A moment hierarchy for spins 3/2 on a rectified triangular prism

All 9 sites have spin s = 3/2. H = Σ J Sᵢ·Sⱼ over 18 bonds:
J = 1 on the path 1–2–…–9, 1–3, 1–5, 1–6, 2–6, 2–7, 3–8, 4–8, 4–9, 5–9, 7–9
It has 262,144 states and 12 site symmetries. Enclose its ground-state energy E₀.

Bounds are rounded outwards (lower ones down, upper ones up). Gaps and percentages come from the printed bounds.

Luttinger–Tisza. The matrix J has det(x − J) = (x + 2)³(x + 1)²(x − 1)²(x − 2)(x − 4). Its lowest eigenvalue is −2 (3-fold), so J + μ ⪰ 0 for μ = 2. Then H + ½Σ μSᵢ² is a sum of squares, and E₀ ≥ −½Σ μ s(s+1) = −½(9×2×3.75) ≥ −33.750. With s² instead, unentangled states have ⟨H⟩ ≥ −20.250.

Or split H into solvable pieces and their symmetry images, and add up the minima. S(A) sums the spins on the sites A:
  0.5 S(1,2,3)² ≥ 0.5×(1/2)×(3/2) = 0.375; likewise S(1,5,6)², S(2,6,7)², S(3,4,8)², S(4,5,9)² and S(7,8,9)²
Subtract the squares' s(s+1) terms, 9×3.75 = 33.75. So E₀ ≥ 6×0.375 − 33.75 = −31.5. Luttinger–Tisza's optimum would make 0.5 S(1,2,3)² ≈ 0.00, below its minimum.

From above, couple spins of sizes a and b to c (a ⊗ b → c), step by step. In a coupled state Sᵢ acts as gᵢS(A) (projection theorem), with g = 1 at first. Joining A to B adds the energy K times the product S(A)·S(B), where K = Σ J gᵢgⱼ over the bonds between them:
  Align S(1,4,7) to 9/2: g = 1/3.
  Align S(2,5,8) to 9/2: g = 1/3.
  Align S(3,6,9) to 9/2: g = 1/3.
  S(2,5,8) with S(3,6,9), 9/2 ⊗ 9/2 → 4: product (20 − 24.75 − 24.75)/2 = −14.75, K = 6×1×(1/3)×(1/3) = 2/3, energy −59/6; g scales by 1/2 and 1/2.
  S(1,4,7) with S(2,3,5,6,8,9), 9/2 ⊗ 4 → 1/2: product (0.75 − 24.75 − 20)/2 = −22, K = 12×1×(1/6)×(1/3) = 2/3, energy −44/3.
So E₀ ≤ −59/6 − 44/3 = −24.5, with S = 1/2.

Matrix-product states of spin 1/2 keeping 10, 30 and 84 multiplets (1 s) certify E₀ ≤ −25.630, −26.125 and −26.140. From below, minimize ⟨H⟩ over moments that obey ⟨O†O⟩ ≥ 0 for O in a growing span of operators, and two commutator conditions that any ground state meets. Quadratics are Sᵢ·Sⱼ, Sᵢ×Sⱼ and the symmetric traceless tensors SᵢᵃSⱼᵇ (also with i = j). Gaps are relative to the best trial energy, −26.140:
  the identity and the 9 spins, which is Luttinger–Tisza with the best μ (6 moments, <0.1 s): E₀ ≥ −33.750, gap 29%
  + quadratics on the 18 bonds (59 moments, <0.1 s): E₀ ≥ −27.756, gap 6.2%
  + quadratics on all 36 pairs (80 moments, 0.1 s): E₀ ≥ −27.273, gap 4.3%
  + ⟨[H, Sᵢ·Sⱼ×Sₖ]⟩ = 0 (80 moments, 0.1 s): E₀ ≥ −27.243, gap 4.2%
  + ⟨[O†, [H, O]]⟩ ≥ 0 (80 moments, 0.4 s): E₀ ≥ −27.102, gap 3.7%
  + Sᵢ(Sⱼ·Sₖ) and Sᵢ·Sⱼ×Sₖ on connected sites (560 moments, 1 s): E₀ ≥ −26.550, gap 1.6%
So −2.9500 ≤ E₀/9 ≤ −2.9044. Entanglement gains at least −20.25 + 26.14 = 5.89, and the enclosure's width, 0.41, is 7.0% of that.

The quadratics gain 6.477 in reaching −27.273. That bound falls to −28.068 (12% of the gain lost) without Sᵢ·Sⱼ, falls to −32.021 (73% of the gain lost) without Sᵢ×Sⱼ and falls to −27.281 (under 1% of the gain lost) without the tensors.

Uncertified mean ⟨Sᵢ·Sⱼ⟩ in the last relaxation (trial state in brackets):
  distance 1: −1.27 (−1.28) on 6 pairs like 1–2, −1.58 (−1.54) on 12 pairs like 1–3
  distance 2: 2.01 (2.03) on 3 pairs like 1–4, 1.59 (1.70) on 6 pairs like 1–7, −0.82 (−0.86) on 6 pairs like 1–8, −0.31 (−0.50) on 3 pairs like 3–5
The pieces' gap of 21% arises as the trial state's unrounded correlations give 0.5 S(1,2,3)² ≈ 1.27 against 0.375.

With ⟨H⟩ at most the trial energy, quadratics and commutators certify that in any ground state ⟨Sᵢ·Sⱼ⟩, averaged over the 6 pairs like 1–2, is in [−1.54, −0.63], out of [−3.75, 2.25]. Likewise S(S+1) ≤ 3.5, so the total spin is 1/2.